Ground-state energy in 6 dimensions of matter with the Riesz repulsion 1/r¹²

Identical classical particles lie in 6 dimensions at mean density 1, with the pair energy v(r) = 1/r¹². Bound e₀, the infimum of the energy per particle e over all periodic configurations, with any cell and any number of particles in it.

Bounds are rounded outwards (lower ones down, upper ones up). Gaps come from the printed bounds.

The potential is a mixture of Gaussians, v = ∫ exp(−τr²) dμ with dμ = τ⁵ dτ/Γ(6). Each is positive and has a positive transform, so it contributes at least the larger of 0 and [(π/τ)³ − 1]/2. So split v at τ = π into the narrow part s = Γ(6, πr²)/(Γ(6) r¹²) and the wide part w, with ŵ(k) = ∫₀^π (π/τ)³ exp(−π²k²/τ) dμ. Poisson summation gives
e = b + ½ Σ n s(r) + ½ Σ m ŵ(k),
where n is the mean number of partners at distance r, m ≥ 0 is the Bragg intensity at |k| > 0 (1 for each reciprocal vector of a lattice), and transforms use exp(−2πik·x). Both sums are nonnegative, as in Onsager's argument, so e₀ ≥ b = [ŵ(0) − w(0)]/2 ≈ (2.6705 − 1.3353)/2, which rounds down to 0.6676.

The lowest six of 8 crystals, with both sums taken over all shells and their tails bounded:
crystal | first two r (n) | ½ Σ n s | first two k (m) | ½ Σ m ŵ | e, at most
E₆ | 1.29 (72), 1.825 (270) | 0.976 | 1.265 (54), 1.55 (72) | 0.178 | 1.822
E₆* | 1.265 (54), 1.55 (72) | 1.0232 | 1.29 (72), 1.825 (270) | 0.1764 | 1.868
D₆⁺ | 1.225 (32), 1.414 (60) | 1.126 | 1.225 (32), 1.414 (60) | 0.185 | 1.979
D₆ | 1.26 (60), 1.782 (252) | 1.168 | 1.122 (12), 1.375 (64) | 0.201 | 2.037
D₆* | 1.122 (12), 1.375 (64) | 1.532 | 1.26 (60), 1.782 (252) | 0.194 | 2.394
A₆ | 1.203 (42), 1.701 (210) | 1.618 | 1.089 (14), 1.406 (42) | 0.238 | 2.524

The sums can't both be small. For any radial Schwartz function g, Σ n g(r) − Σ m ĝ(k) = ĝ(0) − g(0), so g ≤ s and ĝ ≥ −ŵ give Cohn and Kumar's bound e₀ ≥ b + [ĝ(0) − g(0)]/2. One shell, the same in r and k, satisfies this identity for every cubic in x = πr² times e⁻ˣ if 2x² − 15x + 20 = 0 and n = m = eˣ/((2/3)x − 1). The larger root is x = 5.766, so r = 1.3547 and n = 112.2. A cubic can thus gain at most (112.2/2)(0.01267 + 0.002671), which rounds up to 0.861. With x = πr² and y = πk², the transform takes x, x², x³ times e⁻ˣ to 3 − y, 12 − 8y + y², 60 − 60y + 15y² − y³ times e⁻ʸ. So
g = (1.8 + 0.314x + 0.391x² − 0.0659x³) e⁻ˣ has
ĝ = (3.48 + 0.512y − 0.5975y² + 0.0659y³) e⁻ʸ.
Interval arithmetic proves both inequalities for this pair, which gains 0.84: e₀ ≥ 1.50.

Optimized polynomials, verified in the same way. Gaps are relative to the upper bound. The shells (uncertified) are the first with a weight over 0.001 in the relaxed optimum, the cheapest n, m ≥ 0 that obey Poisson's formula to that degree. No configuration need have them.
degree | r (n) | k (m) | lower bound | gap | seconds
3 | 1.355 (112) | 1.355 (112) | 1.528 | 16% | 0.1
7 | 1.321 (89), 2 (670) | 1.321 (89), 2 (670) | 1.670 | 8.3% | 0.1
11 | 1.316 (86.1), 1.957 (518) | 1.316 (86.1), 1.957 (518) | 1.690 | 7.2% | 0.2
19 | 1.315 (85.3), 1.943 (470) | 1.315 (85.3), 1.943 (470) | 1.695 | 7.0% | 0.4
31 | 1.315 (85.3), 1.942 (467) | 1.315 (85.3), 1.942 (467) | 1.696 | 6.9% | 0.5
So 1.696 ≤ e₀ ≤ 1.822.

On the E₆ crystal, the slack n (s − g)/2 or m (ŵ + ĝ)/2 of the last g is shared as 10.1% at r = 1.29, 15.0% at r = 1.825, 3.1% at r = 2.235, 16.7% at k = 1.265, 50.6% at k = 1.55, 1.6% at k = 2.001 and 2.9% farther out.

With the g of degree 31, Σ n (s − g) is at most twice the gap of 0.126 in any configuration at least as good as the best crystal here. For r ≤ 1.05, s − g ≥ 0.29, so a particle averages at most 0.87 partners there, where an ideal gas has 6.9.